Order of two Bloch levels at S in an orthorhombic lattice with space group Pban

A particle in the infinite continuum has H = −∇² + V, with

V = 0.3 C₁ + 0.6 C₂ − 0.5 C₃
C₁ = sin x sin y
C₂ = sin x sin y cos z
C₃ = sin 2x cos y sin z

The coordinates are the phases bᵢ·r of the cell's reciprocal basis, so ∇² = ∂x² + 1.5∂y² + 0.5∂z², with energies in units of ħ²b₁²/2m. Reciprocal vectors G = (h, j, l) have integer entries, and |G|² = h² + 1.5j² + 0.5l².

At Bloch vector k = (1/2, 1/2, 0), sector A is odd under (x, y, z) → (−x + π, y, −z) and (−x + π, −y + π, z). Sector B is odd under (x + π, y + π, −z) and (−x, −y, −z). Bound their lowest levels, E_A and E_B, and Δ = E_B − E_A.

Bounds are rounded outwards (lower ones down, upper ones up), and each term in a sum's upper bound is rounded up. Percentages, and bounds on Δ for this V, come from the printed numbers.

Term by term V ≥ −(0.3×1 + 0.6×1 + 0.5×1) = −1.4, and subdividing the cell proves V ≥ v = −0.901.

Sector A has symmetrized waves of kinetic energy 0.625, 1.125, 1.125, …, of which twelve are needed.

function | kinetic energy t | mean square
f₁ = cos(x/2 + y/2) − sin(x/2 − y/2) | 0.625 | 1
f₂ = cos(x/2 + y/2) cos z − sin(x/2 − y/2) cos z | 1.125 | 1/2
f₃ = sin(3x/2 + y/2) + cos(3x/2 − y/2) | 2.625 | 1
f₄ = sin(3x/2 + y/2) sin z − cos(3x/2 − y/2) sin z | 3.125 | 1/2
f₅ = sin(3x/2 + y/2) cos z + cos(3x/2 − y/2) cos z | 3.125 | 1/2
f₆ = sin(x/2 + 3y/2) − cos(x/2 − 3y/2) | 3.625 | 1
f₇ = sin(x/2 + 3y/2) cos z − cos(x/2 − 3y/2) cos z | 4.125 | 1/2
f₈ = cos(3x/2 + 3y/2) + sin(3x/2 − 3y/2) | 5.625 | 1
f₉ = cos(3x/2 + 3y/2) cos z + sin(3x/2 − 3y/2) cos z | 6.125 | 1/2
f₁₀ = cos(3x/2 + 3y/2) sin z − sin(3x/2 − 3y/2) sin z | 6.125 | 1/2
f₁₁ = cos(5x/2 + y/2) sin z + sin(5x/2 − y/2) sin z | 7.125 | 1/2
f₁₂ = sin(5x/2 + 3y/2) sin z + cos(5x/2 − 3y/2) sin z | 10.125 | 1/2

C₁f₁ = −(1/4) f₁ + (1/4) f₃ − (1/4) f₆ − (1/4) f₈
C₂f₁ = −(1/4) f₂ + (1/4) f₅ − (1/4) f₇ − (1/4) f₉
C₃f₁ = (1/4) f₄ − (1/4) f₁₀ + (1/4) f₁₁ + (1/4) f₁₂
Vf₁ = −0.075 f₁ − 0.15 f₂ + 0.075 f₃ − 0.125 f₄ + 0.15 f₅ − 0.075 f₆ − 0.15 f₇ − 0.075 f₈ − 0.15 f₉ + 0.125 f₁₀ − 0.125 f₁₁ − 0.125 f₁₂

So f₁ has energy θ = 0.625 − 0.075 = 0.55, and squared couplings (after normalization) w₂ = 0.15²/2 = 0.01125, w₃ = 0.075² = 0.005625, w₄ = 0.125²/2 = 0.0078125, w₅ = 0.15²/2 = 0.01125, w₆ = 0.075² = 0.005625, w₇ = 0.15²/2 = 0.01125, w₈ = 0.075² = 0.005625, w₉ = 0.15²/2 = 0.01125, w₁₀ = 0.125²/2 = 0.0078125, w₁₁ = 0.125²/2 = 0.0078125 and w₁₂ = 0.125²/2 = 0.0078125. W = V − v is nonnegative with mean 0.826 in f₁, so Cauchy–Schwarz gives W ≥ |Wf₁⟩⟨Wf₁|/⟨f₁, Wf₁⟩ (Aronszajn). This rank-one term lifts the lowest level of −∇² + v from −0.276 to at least E, for any E between that and the next level, 0.224, at which Σ w/(t + v − E) ≤ 0.826²/(E + 0.276) − 0.826. At E = 0.2 the left side is 0.01125/0.024 + 0.005625/1.524 + 0.0190625/2.024 + 0.005625/2.524 + 0.01125/3.024 + 0.005625/4.524 + 0.0190625/5.024 + 0.0078125/6.024 + 0.0078125/9.024 ≤ 0.469 + 0.004 + 0.010 + 0.003 + 0.004 + 0.002 + 0.004 + 0.002 + 0.001 = 0.499 and the right is at least 0.607, so E_A ≥ 0.2. V averages −0.075 in f₂, so f₁ + u f₂ has energy (0.55 − 0.15 u + 0.525 u²)/(1 + 0.5 u²), and u = 0.29 gives E_A ≤ 0.53.

Sector B starts at t = 0.625, 1.125, 1.125, …, of which twelve are needed.

function | t | mean square
g₁ = sin(x/2 + y/2) | 0.625 | 1/2
g₂ = sin(x/2 + y/2) cos z | 1.125 | 1/4
g₃ = sin(3x/2 − y/2) | 2.625 | 1/2
g₄ = cos(3x/2 + y/2) sin z | 3.125 | 1/4
g₅ = sin(3x/2 − y/2) cos z | 3.125 | 1/4
g₆ = sin(x/2 − 3y/2) | 3.625 | 1/2
g₇ = sin(x/2 − 3y/2) cos z | 4.125 | 1/4
g₈ = sin(3x/2 + 3y/2) | 5.625 | 1/2
g₉ = sin(3x/2 + 3y/2) cos z | 6.125 | 1/4
g₁₀ = cos(3x/2 − 3y/2) sin z | 6.125 | 1/4
g₁₁ = cos(5x/2 − y/2) sin z | 7.125 | 1/4
g₁₂ = cos(5x/2 + 3y/2) sin z | 10.125 | 1/4

C₁g₁ = (1/4) g₁ + (1/4) g₃ − (1/4) g₆ − (1/4) g₈
C₂g₁ = (1/4) g₂ + (1/4) g₅ − (1/4) g₇ − (1/4) g₉
C₃g₁ = (1/4) g₄ + (1/4) g₁₀ − (1/4) g₁₁ − (1/4) g₁₂
Vg₁ = 0.075 g₁ + 0.15 g₂ + 0.075 g₃ − 0.125 g₄ + 0.15 g₅ − 0.075 g₆ − 0.15 g₇ − 0.075 g₈ − 0.15 g₉ − 0.125 g₁₀ + 0.125 g₁₁ + 0.125 g₁₂

Here θ = 0.625 + 0.075 = 0.7, and w₂ = 0.15²/2 = 0.01125, w₃ = 0.075² = 0.005625, w₄ = 0.125²/2 = 0.0078125, w₅ = 0.15²/2 = 0.01125, w₆ = 0.075² = 0.005625, w₇ = 0.15²/2 = 0.01125, w₈ = 0.075² = 0.005625, w₉ = 0.15²/2 = 0.01125, w₁₀ = 0.125²/2 = 0.0078125, w₁₁ = 0.125²/2 = 0.0078125 and w₁₂ = 0.125²/2 = 0.0078125. Now W has mean 0.976, and E = 0.21 lies between −0.276 and 0.224. The sum is 0.01125/0.014 + 0.005625/1.514 + 0.0190625/2.014 + 0.005625/2.514 + 0.01125/3.014 + 0.005625/4.514 + 0.0190625/5.014 + 0.0078125/6.014 + 0.0078125/9.014 ≤ 0.804 + 0.004 + 0.010 + 0.003 + 0.004 + 0.002 + 0.004 + 0.002 + 0.001 = 0.834, against 0.976²/0.486 − 0.976 ≥ 0.984, so E_B ≥ 0.21. V averages 0.075 in g₂, so g₁ + u g₂ has energy (0.7 + 0.15 u + 0.6 u²)/(1 + 0.5 u²), and u = −0.29 gives E_B ≤ 0.68.

So far −0.32 ≤ Δ ≤ 0.48, which leaves the order open. Now let P project on a sector's n functions of least kinetic energy, listed above or not. Ritz's upper bound ignores the rest. Schur's lower bound keeps the couplings to them, but lowers V to −0.901 among them. Aronszajn's lowers W = V + 0.901 ≥ 0 to WP(PWP)⁻¹PW, and also bounds the second level, which Temple's inequality needs.

sector | n | Ritz (upper) | Schur | Aronszajn | Temple | (upper − best lower)/splitting | time
A | 1 | 0.55 | 0.19 | 0.20 | no bound | 216% | 4 ms
A | 3 | 0.529 | 0.489 | 0.491 | 0.319 | 23% | 5 ms
A | 8 | 0.516 | 0.495 | 0.496 | 0.369 | 12% | 5 ms
A | 18 | 0.5058 | 0.4989 | 0.4990 | 0.4334 | 4.2% | 7 ms
A | 41 | 0.499909 | 0.499853 | 0.499853 | 0.498730 | 0.035% | 11 ms
A | 93 | 0.4998584 | 0.4998572 | 0.4998572 | 0.4998158 | 0.00074% | 28 ms
B | 1 | 0.70 | 0.20 | 0.21 | no bound | 303% | 4 ms
B | 3 | 0.679 | 0.654 | 0.655 | 0.542 | 15% | 4 ms
B | 8 | 0.671 | 0.659 | 0.659 | 0.581 | 7.4% | 5 ms
B | 18 | 0.6668 | 0.6609 | 0.6609 | 0.6039 | 3.6% | 7 ms
B | 41 | 0.661819 | 0.661785 | 0.661785 | 0.661095 | 0.021% | 11 ms
B | 93 | 0.66178910 | 0.66178823 | 0.66178823 | 0.66175393 | 0.00054% | 29 ms

Hence 0.16192983 ≤ Δ ≤ 0.16193190, and A is lower. Among all the levels at this k (uncertified), E_A is shared by bands 1 and 2 and E_B is shared by bands 3 and 4.

First-order perturbation theory gives Δ = 0.15. Second order gives 0.55 − 0.01125/0.5 − 0.005625/2 − 0.0190625/2.5 − 0.005625/3 − 0.01125/3.5 − 0.005625/5 − 0.0190625/5.5 − 0.0078125/6.5 − 0.0078125/9.5 ≈ 0.50536 for A, which is provably too high, by about 3.4% of |Δ|. For B it gives 0.7 − 0.01125/0.5 − 0.005625/2 − 0.0190625/2.5 − 0.005625/3 − 0.01125/3.5 − 0.005625/5 − 0.0190625/5.5 − 0.0078125/6.5 − 0.0078125/9.5 ≈ 0.65536, which is provably too low, by about 4.0% of |Δ|.

By Hellmann–Feynman, ⟨C⟩ is a level's slope in that term's amplitude. The means in the converged states are uncertified, and the last column is proved.

term | mean in f₁ | in state A | in g₁ | in state B | Δ without the term
C₁ | −1/4 | −0.31 | 1/4 | 0.23 | [−0.000001, 0.000001]
C₂ | 0 | −0.12 | 0 | −0.08 | [0.149, 0.150]
C₃ | 0 | 0.02 | 0 | 0.03 | [0.162, 0.163]